Building the Kantorovich potential of five electrons on 13 sites of a kagome lattice

A finite lattice model has five electrons, at most one per site. Along two unit vectors at 60°, the sites are A (3,0), B (1,1), C (2,1), D (3,1), E (4,1), F (5,1), G (1,2), H (3,2), J (0,3), K (1,3), L (2,3), M (3,3), P (1,4):

     A
  B C D E F
   G   H
  J K L M
     P

The Coulomb pair energy 100/r is rounded to w = 100, 58, 50, 38, 33, 29, 28, 25, 23 at squared distances r² = 1, 3, 4, 7, 9, 12, 13, 16, 19. The mean occupations are ρ = A 0.3, B 0.8, C 0.4, D 0.4, E 0.3, F 0.2, G 0.4, H 0.8, J 0.2, K 0.3, L 0.4, M 0.3, P 0.2. A plan is a mixture of configurations (lists of occupied sites) with these means, and V is the least mean repulsion of any plan. No quantum state with these occupations has less.

The pair energies are
   B   C   D   E   F   G   H   J   K   L   M   P
A 58 100 100  58  38  50  50  33  38  38  33  29
B    100  50  33  25 100  38  58  50  38  29  33
C        100  50  33 100  58  50  58  50  38  38
D            100  50  58 100  38  50  58  50  38
E                100  38 100  29  38  50  58  33
F                     28  58  23  29  38  50  28
G                         50 100 100  58  38  50
H                             38  58 100 100  50
J                                100  50  33  58
K                                    100  50 100
L                                        100 100
M                                             58

Given any potential u on the sites, call a configuration's repulsion minus its sum of u its net energy. If c is the lowest of the 1287 net energies, averaging gives V ≥ c + Σ u_i ρ_i. Start from the Hartree potential Σ_{j≠i} w_ij ρ_j, rounded: u = A 260, B 220, C 324, D 322, E 280, F 201, G 310, H 275, J 247, K 293, L 301, M 264, P 240. The lowest is CEGMP, with c = 501 − 324 − 280 − 310 − 264 − 240 = −917, so V ≥ −917 + 1365.5 = 448.5.

If every lowest configuration has at most k electrons in a set S, but ρ(S) > k, raising u on S by δ gains δ(ρ(S) − k), until a fuller configuration ties. Each step scans many sets for an S with a large gain. It lists the configurations that are lowest, then one that ties with them soonest and its present net energy.
1. S = BH has ρ = 1.6 but gets none from CEGMP. BCEKM has 1 there, at 504 − 220 − 324 − 280 − 293 − 264 = −877, so δ = 40. Now u = (260, 260, 324, 322, 280, 201, 310, 315, 247, 293, 301, 264, 240), c = −917, V ≥ 512.5.
2. S = ABCDGHKL has ρ = 3.8 but gets at most 3 from BCEKM, CEGMP. ABEKL has 4 there, at 501 − 260 − 260 − 280 − 293 − 301 = −893, so δ = 24. Now u = (284, 284, 348, 346, 280, 201, 334, 339, 247, 317, 325, 264, 240), c = −989, V ≥ 531.7.
3. S = CDHJP has ρ = 2 but gets at most 1 from ABEKL, BCEKM. BCEHK has 2 there, at 583 − 284 − 348 − 280 − 339 − 317 = −985, so δ = 4. Now u = (284, 284, 352, 350, 280, 201, 334, 343, 251, 317, 325, 264, 244), c = −993, V ≥ 535.7.
4. S = ADFHJP has ρ = 2.1 but gets at most 1 from BCEHK, BCEKM. ABDKM has 2 there, at 508 − 284 − 284 − 350 − 317 − 264 = −991, so δ = 2. Now u = (286, 284, 352, 352, 280, 203, 334, 345, 253, 317, 325, 264, 246), c = −995, V ≥ 537.9.
5. S = ABCDEFGHJM has ρ = 4.1 but gets 4 from ABDKM, BCEHK, BDFGL, CDFJL. ABGHM has 5 there, at 546 − 286 − 284 − 334 − 345 − 264 = −967, so δ = 28. Now u = (314, 312, 380, 380, 308, 231, 362, 373, 281, 317, 325, 292, 246), c = −1107, V ≥ 540.7.
6. S = ABCDEFHLMP has ρ = 4.1 but gets 4 from ABDKM, ABGHM, ACHJM, BCEHK, BDFGL, CDFJL. BCDFL has 5 there, at 542 − 312 − 380 − 380 − 231 − 325 = −1086, so δ = 21. Now u = (335, 333, 401, 401, 329, 252, 362, 394, 281, 317, 346, 313, 267), c = −1191, V ≥ 542.8.
7. S = EFGHJKLMP has ρ = 3.1 but gets at most 3 from ABDKM, ABGHM, ACHJM, BCDFL, BCDHP, BCEHK, BCEHP, BDFGL, CDFJL. CEGHP has 4 there, at 567 − 401 − 329 − 362 − 394 − 267 = −1186, so δ = 5. Now u = (335, 333, 401, 401, 334, 257, 367, 399, 286, 322, 351, 318, 272), c = −1206, V ≥ 543.3.
8. S = KLMP has ρ = 1.2 but gets 1 from ABGHM, ACHJM, BCEHK, BCEHP, BDFGL, CDFJL, CEGHP. BCEKM has 2 there, at 504 − 333 − 401 − 334 − 322 − 318 = −1204, so δ = 2. Now u = (335, 333, 401, 401, 334, 257, 367, 399, 286, 324, 353, 320, 274), c = −1208, V ≥ 543.7.
9. S = ADHKLP has ρ = 2.4 but gets at most 2 from ABGHM, ACHJM, BCEHK, BCEHP, BCEKM, BDFGL, CDFJL, CEGHP. ABGHL has 3 there, at 580 − 335 − 333 − 367 − 399 − 353 = −1207, so δ = 1. Now u = (336, 333, 401, 402, 334, 257, 367, 400, 286, 325, 354, 320, 275), c = −1210, V ≥ 544.1.
10. S = DEHLM has ρ = 2.2 but gets 2 from ABGHL, ABGHM, ABHKM, ACHJL, ACHJM, BCEHK, BCEHP, BDFGL, BDGHP, CDFJL, CEGHP. BDGHM has 3 there, at 613 − 333 − 402 − 367 − 400 − 320 = −1209, so δ = 1. Now u = (336, 333, 401, 403, 335, 257, 367, 401, 286, 325, 355, 321, 275), c = −1212, V ≥ 544.3.

No set is short now, yet the lowest configurations still can't be mixed into ρ. Maximizing over all potentials at once, a linear program, gives u = (334, 330, 399, 404, 336, 256, 364, 403, 282, 325, 359, 322, 275), c = −1210 and V ≥ 544.5. Its lowest configurations do yield a plan, which attains that bound:
probability | configuration | repulsion | sum of u
0.2 | ABHKM | 58 + 50 + 38 + 33 + 38 + 50 + 29 + 58 + 100 + 50 = 504 | 1714
0.2 | BDFGL | 50 + 25 + 100 + 38 + 50 + 58 + 58 + 28 + 38 + 58 = 503 | 1713
0.1 | ACHJL | 100 + 50 + 33 + 38 + 58 + 50 + 50 + 38 + 100 + 50 = 567 | 1777
0.1 | BCEHK | 100 + 33 + 38 + 50 + 50 + 58 + 58 + 100 + 38 + 58 = 583 | 1793
0.1 | BCEHP | 100 + 33 + 38 + 33 + 50 + 58 + 38 + 100 + 33 + 50 = 533 | 1743
0.1 | BDGHM | 50 + 100 + 38 + 29 + 58 + 100 + 50 + 50 + 38 + 100 = 613 | 1823
0.1 | BDHJL | 50 + 38 + 58 + 38 + 100 + 38 + 58 + 38 + 100 + 50 = 568 | 1778
0.1 | CEGHP | 50 + 100 + 58 + 38 + 38 + 100 + 33 + 50 + 50 + 50 = 567 | 1777
Hence V = 0.2·504 + 0.2·503 + 0.1·567 + 0.1·583 + 0.1·533 + 0.1·613 + 0.1·568 + 0.1·567 = 544.5, which is 138.29 below the mean field, Σ_{i<j} w_ij ρ_i ρ_j = 682.79. Relative to that 138.29, the gap was 69% initially, 9.3% after step 2, 2.7% after step 5, 0.58% after step 8 and 0.14% after step 10.

Other starting points would have given:
trial potential | u, rounded | lowest | V ≥ | gap
zero | 0, 0, 0, 0, 0, 0, 0, 0, 0, 0, 0, 0, 0 | ABFJM | 380 | 119%
the Fermi–Amaldi potential, 4/5 of Σ_{j≠i} w_ij ρ_j | 208, 176, 260, 257, 224, 161, 248, 220, 197, 235, 241, 211, 192 | CEJMP | 453.6 | 66%
the potential of ρ less the one unit of charge nearest the site (its own first) | 190, 200, 264, 262, 210, 142, 250, 255, 171, 223, 241, 194, 164 | BDFGL | 519.3 | 18%